A donor with mass ratio 2: a two-sided bound from Temple's inequality, and the terms that raise the lower bound

An electron moves at distance r from a charge 1 fixed at the origin, and at distance ρ from the z axis. Its mass is 2 along z and 1 across, so throughout, the z terms of ∇² and of products of gradients are divided by 2. E is the ground-state energy. In the crystal's effective atomic units
  H = −∇²/2 + V, with V = −1/r.
The task is to bound E from both sides, without a basis set. Proved bounds are rounded outwards at each step, starting from unrounded values. The window and the final percentages come from the printed energies, and a number after “at most” is rounded up.

The configurations are 0 ≤ ρ ≤ r. The lowest state is unique and has no nodes, so it is a function of r and ρ. With Δ = ∇²,
  |∇r|² = 1/2 + ρ²/(2r²), |∇ρ|² = 1, ∇r·∇ρ = ρ/r, Δr = 2/r − ρ²/(2r³), Δρ = 1/ρ.

Let E₁ be the next level among states of this form, or the start of their continuum if there is none. On these states (H − E)(H − E₁) ≥ 0, as no level lies between. For a trial state with mean ⟨H⟩ < E₁ and variance σ² = ⟨H²⟩ − ⟨H⟩², that gives
  ⟨H⟩ − σ²/(E₁ − ⟨H⟩) ≤ E ≤ ⟨H⟩ (Temple's inequality).
E₁ may be replaced by a proved lower bound that is still above ⟨H⟩, but not by a variational estimate, which is too high. So first bound E₁ from below.

Raising the mass to 2 in every direction can only lower its levels. It is then hydrogen-like, with levels −1/n², and among all states with this symmetry there is one with n = 1 below those with n = 2. This proves E₁ ≥ −0.25.

So use E₁ ≥ −0.25. Now take ψ = P exp(−S). For any function g,
  H(g exp(−S)) = (Wg + ∇S·∇g − Δg/2) exp(−S), with W = V + ΔS/2 − |∇S|²/2.
The variance is the mean square of Hψ/ψ − ⟨H⟩, the deviation of the local energy. Each round shows how much of it lies in a few regions, but chooses its term by scanning a fixed list of 18 terms for P. A constant in a denominator is tried at two values, and the better is used. Terms are ranked by the lower bound that they give. The best term, one of the next four, the one with the lowest ⟨H⟩ and a few drawn at random are shortlisted and optimized more thoroughly, and the best of them is kept. A large variational calculation, which is no part of the proof, is done first to set the regions and the constants, to measure gains and to judge when to stop.
The tables below are only computed. Those of the shortlists use unrounded values, and leave out near-ties with the best. For each state that is kept, P is optimized again after S is rounded, and ⟨H⟩ and σ² are enclosed by quadrature with rigorous error bounds.

Start with S = 1.1r and P = 1. The local energy is
  W = 0.1/r − 0.275ρ²/r³ − 0.3025 − 0.3025ρ²/r²,
so its mean and variance follow from those of its terms, which are shown rounded:
  term | mean | covariances with the terms so far
  1/r | 1.100 | 1.210
  ρ²/r³ | 0.7333 | 0.8067, 0.7529
  ρ²/r² | 0.6667 | 0.0000, 0.0978, 0.08889
Then ⟨H⟩ ≈ −0.5958 and σ² ≤ 0.0491. Temple's correction is at most 0.0491/0.345 ≤ 0.143, which proves −0.739 ≤ E ≤ −0.595.

Round 1. Of four regions, which may overlap, those with the most variance are:
  region | probability | share of σ² | mean deviation there
  r < 0.4 | 6% | 41% | −0.25
  r > 2.5 | 9% | 3% | 0.06
  ρ < 0.25 | 7% | 42% | 0.10
With S = αr, some shortlisted terms for P have these values of ∇S·∇g − Δg/2:
  g = 1/(5 + r²): 5/(2(5 + r²)²) − αr/(5 + r²)² − αρ²/(r(5 + r²)²) − 2r²/(5 + r²)³ − 2ρ²/(5 + r²)³
  g = ρ²/r: −2/r + 5ρ²/(2r³) − 3ρ⁴/(4r⁵) + 3αρ²/(2r²) − αρ⁴/(2r⁴)
  g = ρ²/(1 + r²): −2/(1 + r²) + 2αρ²/(r(1 + r²)) + 13ρ²/(2(1 + r²)²) − αrρ²/(1 + r²)² − αρ⁴/(r(1 + r²)²) − 2r²ρ²/(1 + r²)³ − 2ρ⁴/(1 + r²)³
With all the parameters optimized again for each shortlisted term:
  term | its coefficient | ⟨H⟩ | σ² | lower bound
  1/(5 + r²) in P | −1.6 | −0.58988 | 0.0480 | −0.731
  ρ²/r in P | 0.25 | −0.61720 | 0.00596 | −0.6334
  ρ²/(1 + r²) in P | 0.35 | −0.61073 | 0.0308 | −0.6960
  ρ²/(0.5 + r) in P | 0.37 | −0.61235 | 0.0227 | −0.6750
Keep ρ²/r in P. Rounded, S = 1.4r and P = 1 + 0.25ρ²/r.
Then ⟨H⟩ ≈ −0.61715 and σ² ≤ 0.00599. Temple's correction is at most 0.00599/0.367 ≤ 0.0164, which proves −0.6336 ≤ E ≤ −0.6171.

Round 2. Of four regions, which may overlap, those with the most variance are:
  region | probability | share of σ² | mean deviation there
  r < 0.4 | 8% | 17% | within ±0.005
  ρ < 0.25 | 8% | 16% | within ±0.005
  ρ > 2 | 7% | 14% | −0.09
With S = αr, some shortlisted terms for P have these values of ∇S·∇g − Δg/2:
  g = r: −1/r + ρ²/(4r³) + α/2 + αρ²/(2r²)
  g = ρ⁶/r⁴: −18ρ⁴/r⁴ + 23ρ⁶/r⁶ − 6ρ⁸/r⁸ + 4αρ⁶/r⁵ − 2αρ⁸/r⁷
  g = r²ρ²: −2r² − 13ρ²/2 + 3αrρ² + αρ⁴/r
  g = r² − ρ²: −1/2 + αr − αρ²/r
With all the parameters optimized again for each shortlisted term:
  term | its coefficient | ⟨H⟩ | σ² | lower bound
  r in P | −0.26 | −0.619838 | 0.00291 | −0.62770
  ρ⁶/r⁴ in P | 0.074 | −0.620355 | 9.75×10⁻⁴ | −0.62299
  r²ρ² in P | 0.0056 | −0.617325 | 0.00537 | −0.6319
  r² − ρ² in P | −0.083 | −0.618667 | 0.00402 | −0.62957
Keep ρ⁶/r⁴ in P. Rounded, S = 1.43r and P = 1 + 0.25ρ²/r + 0.074ρ⁶/r⁴.
Then ⟨H⟩ ≈ −0.620351 and σ² ≤ 9.98×10⁻⁴. Temple's correction is at most 9.98×10⁻⁴/0.370 ≤ 0.00270, which proves −0.62306 ≤ E ≤ −0.62035.

Round 3. Of four regions, which may overlap, those with the most variance are:
  region | probability | share of σ² | mean deviation there
  r < 0.4 | 8% | 39% | −0.007
  r > 2.5 | 6% | 3% | 0.006
  ρ < 0.25 | 7% | 41% | 0.016
With S = αr, some shortlisted terms for P have these values of ∇S·∇g − Δg/2:
  g = 1/(0.5 + r): 1/(r(0.5 + r)²) − ρ²/(4r³(0.5 + r)²) − α/(2(0.5 + r)²) − αρ²/(2r²(0.5 + r)²) − 1/(2(0.5 + r)³) − ρ²/(2r²(0.5 + r)³)
  g = ρ⁶/r⁵: −18ρ⁴/r⁵ + 55ρ⁶/(2r⁷) − 35ρ⁸/(4r⁹) + 7αρ⁶/(2r⁶) − 5αρ⁸/(2r⁸)
With all the parameters optimized again for each shortlisted term:
  term | its coefficient | ⟨H⟩ | σ² | lower bound
  ρ²/(r(0.5 + r)) in P | −0.023 | −0.620363 | 8.07×10⁻⁴ | −0.62254
  1/(0.5 + r) in P | no gain (meaning under about 1% of what is left to gain)
  r² − ρ² in P | −0.045 | −0.620600 | 5.65×10⁻⁴ | −0.62212
  ρ⁶/r⁵ in P | 0.0098 | −0.620332 | 8.70×10⁻⁴ | −0.62268
Keep r² − ρ² in P. Rounded, S = 1.41r and P = 1 + 0.24ρ²/r + 0.06ρ⁶/r⁴ − 0.05(r² − ρ²).
Then ⟨H⟩ ≈ −0.620569 and σ² ≤ 5.88×10⁻⁴. Temple's correction is at most 5.88×10⁻⁴/0.370 ≤ 0.00159, which proves −0.62216 ≤ E ≤ −0.62056.

Round 4. Of four regions, which may overlap, those with the most variance are:
  region | probability | share of σ² | mean deviation there
  r < 0.4 | 8% | 55% | −0.006
  r > 2.5 | 5% | 10% | −0.007
  ρ < 0.25 | 7% | 56% | 0.003
With S = αr, some shortlisted terms for P have these values of ∇S·∇g − Δg/2:
  g = r³: −9r/2 − 3ρ²/(4r) + 3αr²/2 + 3αρ²/2
With all the parameters optimized again for each shortlisted term:
  term | its coefficient | ⟨H⟩ | σ² | lower bound
  ρ²/(0.5 + r) in P | 0.029 | −0.620630 | 4.90×10⁻⁴ | −0.62195
  r³ in P | no gain
  ρ²/(1 + r²) in P | 0.029 | −0.620623 | 4.90×10⁻⁴ | −0.62195
  ρ⁶/r⁵ in P | 0.013 | −0.620538 | 3.92×10⁻⁴ | −0.62160
  r²ρ² in P | no gain
Keep ρ⁶/r⁵ in P, although ρ²/(0.5 + r) in P gives a lower ⟨H⟩. Rounded, S = 1.41r and P = 1 + 0.23ρ²/r + 0.05ρ⁶/r⁴ − 0.052(r² − ρ²) + 0.013ρ⁶/r⁵.
Then ⟨H⟩ ≈ −0.620516 and σ² ≤ 4.08×10⁻⁴. Temple's correction is at most 4.08×10⁻⁴/0.370 ≤ 0.00111, which proves −0.62163 ≤ E ≤ −0.62051.

Round 5. Of four regions, which may overlap, those with the most variance are:
  region | probability | share of σ² | mean deviation there
  r < 0.4 | 8% | 29% | 0.005
  r > 2.5 | 5% | 18% | −0.019
  ρ < 0.25 | 7% | 40% | 0.017
With all the parameters optimized again for each shortlisted term:
  term | its coefficient | ⟨H⟩ | σ² | lower bound
  ρ²/(0.5 + r) in P | 0.038 | −0.620585 | 2.64×10⁻⁴ | −0.62130
  ρ²/(1 + r²) in P | 0.031 | −0.620536 | 3.12×10⁻⁴ | −0.62138
  r³ in P | 0.0044 | −0.620640 | 3.25×10⁻⁴ | −0.62152
Keep ρ²/(0.5 + r) in P, although r³ in P gives a lower ⟨H⟩. Rounded, S = 1.42r and P = 1 + 0.224ρ²/r + 0.046ρ⁶/r⁴ − 0.04(r² − ρ²) + 0.014ρ⁶/r⁵ + 0.04ρ²/(0.5 + r).
Then ⟨H⟩ ≈ −0.6206021 and σ² ≤ 2.62×10⁻⁴. Temple's correction is at most 2.62×10⁻⁴/0.370 ≤ 7.09×10⁻⁴, which proves −0.621312 ≤ E ≤ −0.620602.

Round 6. Of four regions, which may overlap, those with the most variance are:
  region | probability | share of σ² | mean deviation there
  r < 0.4 | 8% | 38% | −0.010
  r > 2.5 | 5% | 21% | −0.021
  ρ < 0.25 | 7% | 40% | −0.003
With S = αr, some shortlisted terms for P have these values of ∇S·∇g − Δg/2:
  g = ρ⁴/r: −8ρ²/r + 9ρ⁴/(2r³) − 3ρ⁶/(4r⁵) + 7αρ⁴/(2r²) − αρ⁶/(2r⁴)
  g = 1/(1 + r²): 5/(2(1 + r²)²) − αr/(1 + r²)² − αρ²/(r(1 + r²)²) − 2r²/(1 + r²)³ − 2ρ²/(1 + r²)³
With all the parameters optimized again for each shortlisted term:
  term | its coefficient | ⟨H⟩ | σ² | lower bound
  r²ρ² in P | 0.00076 | −0.620642 | 2.36×10⁻⁴ | −0.62128
  ρ⁴/r in P | 0.0058 | −0.620644 | 2.21×10⁻⁴ | −0.62124
  r³ in P | 0.0038 | −0.620654 | 2.18×10⁻⁴ | −0.62124
  ρ²/(2 + r) in P | no gain
  1/(1 + r²) in P | 0.041 | −0.620650 | 1.86×10⁻⁴ | −0.62115
Keep 1/(1 + r²) in P, although r³ in P gives a lower ⟨H⟩. Rounded, S = 1.41r and P = 1 + 0.226ρ²/r + 0.044ρ⁶/r⁴ − 0.03(r² − ρ²) + 0.016ρ⁶/r⁵ + 0.07ρ²/(0.5 + r) + 0.041/(1 + r²).
Then ⟨H⟩ ≈ −0.6206420 and σ² ≤ 1.93×10⁻⁴. Temple's correction is at most 1.93×10⁻⁴/0.370 ≤ 5.22×10⁻⁴, which proves −0.621164 ≤ E ≤ −0.620641.
In one more round, the best term closes less than a fifth of the gap from the last table's best bound to the large calculation's E, so stop here.

The window is 5.2×10⁻⁴ wide, at most 8.5×10⁻⁴ of the binding energy below the continuum at 0. The large variational calculation gives E ≈ −0.620711 and E₁ ≤ −0.154 (computed). So 87% of the window lies below E, and a better bound on E₁ could cut Temple's correction by at most 21%.